Electrons at fillings 2/9, 2/5 and 4/5 of the n = 1 Landau level, near a stronger dielectric

Spin-polarized electrons on the infinite plane are confined to the n = 1 Landau level, with ν particles per flux quantum. Lengths are in magnetic lengths ℓ, and energies in e²/ℓ. A half-space with 9 times the host's permittivity begins at distance 0.6, which gives each unit charge an image −0.8. The pair potential is v(r) = 1/r − 0.8/√(r² + 1.44), with transform v̂(k) = 2π(1 − 0.8 exp(−1.2k))/k. The level's form factor is F = 1 − (1/2)x, with x = k². We bound ε, the least interaction energy per particle less the uniform mean field, in this projected model.

Bounds are rounded outwards: lower ones and their terms down, and upper ones (the trial states' energies) up. Gaps and percentages come from the printed numbers.

The guiding centres Rⱼ have a structure factor s = ⟨|Σⱼ exp(ik·Rⱼ)|²⟩/N ≥ 0, averaged over angles and without the mean density's peak. Write x = k² and [f] = ∫s f exp(−x/2) dx. A particle has on average aₘ = 2ν − 2(−1)ᵐ + [Lₘ] ≥ 0 partners of relative angular momentum m, with Laguerre's Lₘ(x). The statistics make aₘ = 0 for even m. Pairs of holes can't be negative in number either, so aₘ ≥ 8 − 4/ν for odd m. With U = (1 − (1/2)x)² v̂/(4π), ε = ε₀ + [U]/2, where ε₀ = −½∫U exp(−x/2) dx = −0.291483, rounded down. Since s ≥ 0, any W ≤ U has [W] ≤ [U]. A certificate is a W whose moment the constraints bound from below. Interval arithmetic proves each inequality for all x > 0.

Those are the pair constraints. For three-fermion operators O, ⟨O†O + OO†⟩ ≥ 0 gives matrix conditions on the same unknowns. T2 is for a pair with odd m and a hole with angular momentum j about it, up to some m + j. Its diagonal is aₘ/4 + [ψ] ≥ 1, where ψ = 2(i!/(i + l)!) xˡ Lᵢ⁽ˡ⁾(x)² exp(−x/2), i = min(m, j) and l = |m − j|. T1 is for three particles, up to some total angular momentum, and starts with 3a₁ + a₃ ≥ 16 − 16/(3ν).

ν = 2/9.
W = 0.13L₀ + 0.0212L₁ + 0.1038L₂ + 0.0162L₃ = 0.2712 − 0.2774x + 0.1524x²/2 − 0.0162x³/6 ≤ U

x | 0.5 | 1 | 1.9 | 4 | 7.7 | 10 | 15
U | 0.2615 | 0.0949 | 0.0008 | 0.2319 | 1.422 | 2.484 | 5.413
W | 0.1512 | 0.0673 | 0.0007 | 0.2080 | 1.420 | 2.417 | 4.143

So [W] = 0.3928 − 0.5424ν + 0.0212a₁ + 0.0162a₃, and ε ≥ −0.29149 + 0.13613 = −0.15536.

ν = 2/5. Use T2 for m = 1 and j = 2, with ψ = x(2 − x)² exp(−x/2). The optimum with pair constraints alone violates it, with a₁/4 + [ψ] = 0.705.
W = 0.0976L₀ + 0.009725L₁ + 0.086L₂ + 0.0068L₃ + 0.0257ψ = 0.200125 − 0.202125x + 0.1064x²/2 − 0.0068x³/6 + 0.0257ψ ≤ U

x | 0.5 | 1 | 1.9 | 4 | 6.2 | 11.8 | 15
U | 0.2615 | 0.0949 | 0.0008 | 0.2319 | 0.8499 | 3.449 | 5.413
W | 0.1347 | 0.0657 | 0.0006 | 0.2259 | 0.8485 | 3.440 | 5.349

So [W] ≥ 0.20268 + 0.0057a₃ + 0.0257(a₁/4 + [ψ] − 1) + 0.0011(3a₁ + a₃ − 8/3), and ε ≥ −0.29149 + 0.10134 = −0.19015.

ν = 4/5.
W = 0.137L₀ + 0.026L₁ + 0.106L₂ + 0.018L₃ = 0.287 − 0.292x + 0.16x²/2 − 0.018x³/6 ≤ U

x | 0.5 | 1 | 1.8 | 4 | 7.6 | 10 | 15
U | 0.2615 | 0.0949 | 0.0031 | 0.2319 | 1.380 | 2.484 | 5.413
W | 0.1606 | 0.0720 | 0.0031 | 0.2070 | 1.372 | 2.367 | 3.782

So [W] = 0.0708 + 0.026(a₁ − 3) + 0.018(a₃ − 3), and ε ≥ −0.291483 + 0.035400 = −0.256083.

Upper bounds come from Hartree–Fock states. Uniform occupation gives νε₀, and each density wave adds its direct energy less its exchange.

State | ν = 2/9 | ν = 2/5 | ν = 4/5
uniform occupation | −0.0647 | −0.1165 | −0.23318
stripes | −0.1216 (period 5.1) | −0.1666 (period 5) | −0.24729 (period 5.2)
triangular Wigner crystal | −0.1358 | −0.1653 | −0.25108 (of holes)
triangular crystal of 2-particle bubbles | −0.1118 | −0.1701 | −0.24382 (of holes)
triangular crystal of 3-particle bubbles | – | −0.1591 | –

Optimized lower bounds follow, first from the pair constraints up to a given m, and last with one group of them left out.

Constraints | ν = 2/9 | ν = 2/5 | ν = 4/5 | Time
s ≥ 0 alone | −0.2915 | −0.2915 | −0.29149 | –
m ≤ 1 | −0.2915 | −0.2915 | −0.29149 | 0.05 s
m ≤ 3 | −0.1553 | −0.1939 | −0.25587 | 0.06 s
m ≤ 5 | −0.1483 | −0.1938 | −0.25362 | 0.08 s
m ≤ 7 | −0.1479 | −0.1938 | −0.25336 | 0.08 s
m ≤ 11 | −0.1477 | −0.1933 | −0.25335 | 0.1 s
m ≤ 15 | −0.1476 | −0.1932 | −0.25332 | 0.2 s
m ≤ 19 | −0.1475 | −0.1932 | −0.25329 | 0.2 s
pairs and T1 to 15 | −0.1475 | −0.1906 | −0.25329 | 0.4 s
pairs and T2 to 4 | −0.1475 | −0.1896 | −0.25329 | 0.2 s
pairs and T2 to 10 | −0.1470 | −0.1855 | −0.25323 | 0.6 s
pairs and T1 to 15 and T2 to 16 | −0.1453 | −0.1834 | −0.25302 | 1.4 s
m ≤ 19 without the statistics' zeros | −0.1477 | −0.1936 | −0.25332 | –
m ≤ 19 without aₘ ≥ 0 | −0.1701 | −0.1979 | −0.25329 | –
m ≤ 19 without hole pairs | – | – | −0.26026 | –

With gaps relative to the best trial state's gain over uniform occupation:
At ν = 2/9, −0.1453 ≤ ε ≤ −0.1358 (13%); T1 and T2 close 19% of the gap that pairs leave.
At ν = 2/5, −0.1834 ≤ ε ≤ −0.1701 (25%); T1 and T2 close 42% of the gap that pairs leave.
At ν = 4/5, −0.25302 ≤ ε ≤ −0.25108 (11%); T1 and T2 close 12% of the gap that pairs leave.

The first amplitudes at the relaxations' optima are uncertified, and 0 means under 0.0005.

m | 1 | 3 | 5 | 7
pseudopotential Vₘ | 0.142 | 0.0997 | 0.0579 | 0.0445
ν = 2/9: aₘ with pair constraints | 0 | 0 | 0 | 3.39
with T1 and T2 | 0 | 0 | 1.09 | 1.11
in the best trial state | 0.03 | 0.31 | 1.03 | 1.64
ν = 2/5: aₘ with pair constraints | 0.64 | 0 | 5.19 | 1.60
with T1 and T2 | 1.03 | 0.24 | 3.01 | 1.72
in the best trial state | 1.14 | 0.86 | 1.68 | 2.07
ν = 4/5: aₘ with pair constraints | 3.00 | 3.00 | 3.00 | 3.21
with T1 and T2 | 3.00 | 3.00 | 3.06 | 3.35
in the best trial state | 3.00 | 3.04 | 3.18 | 3.35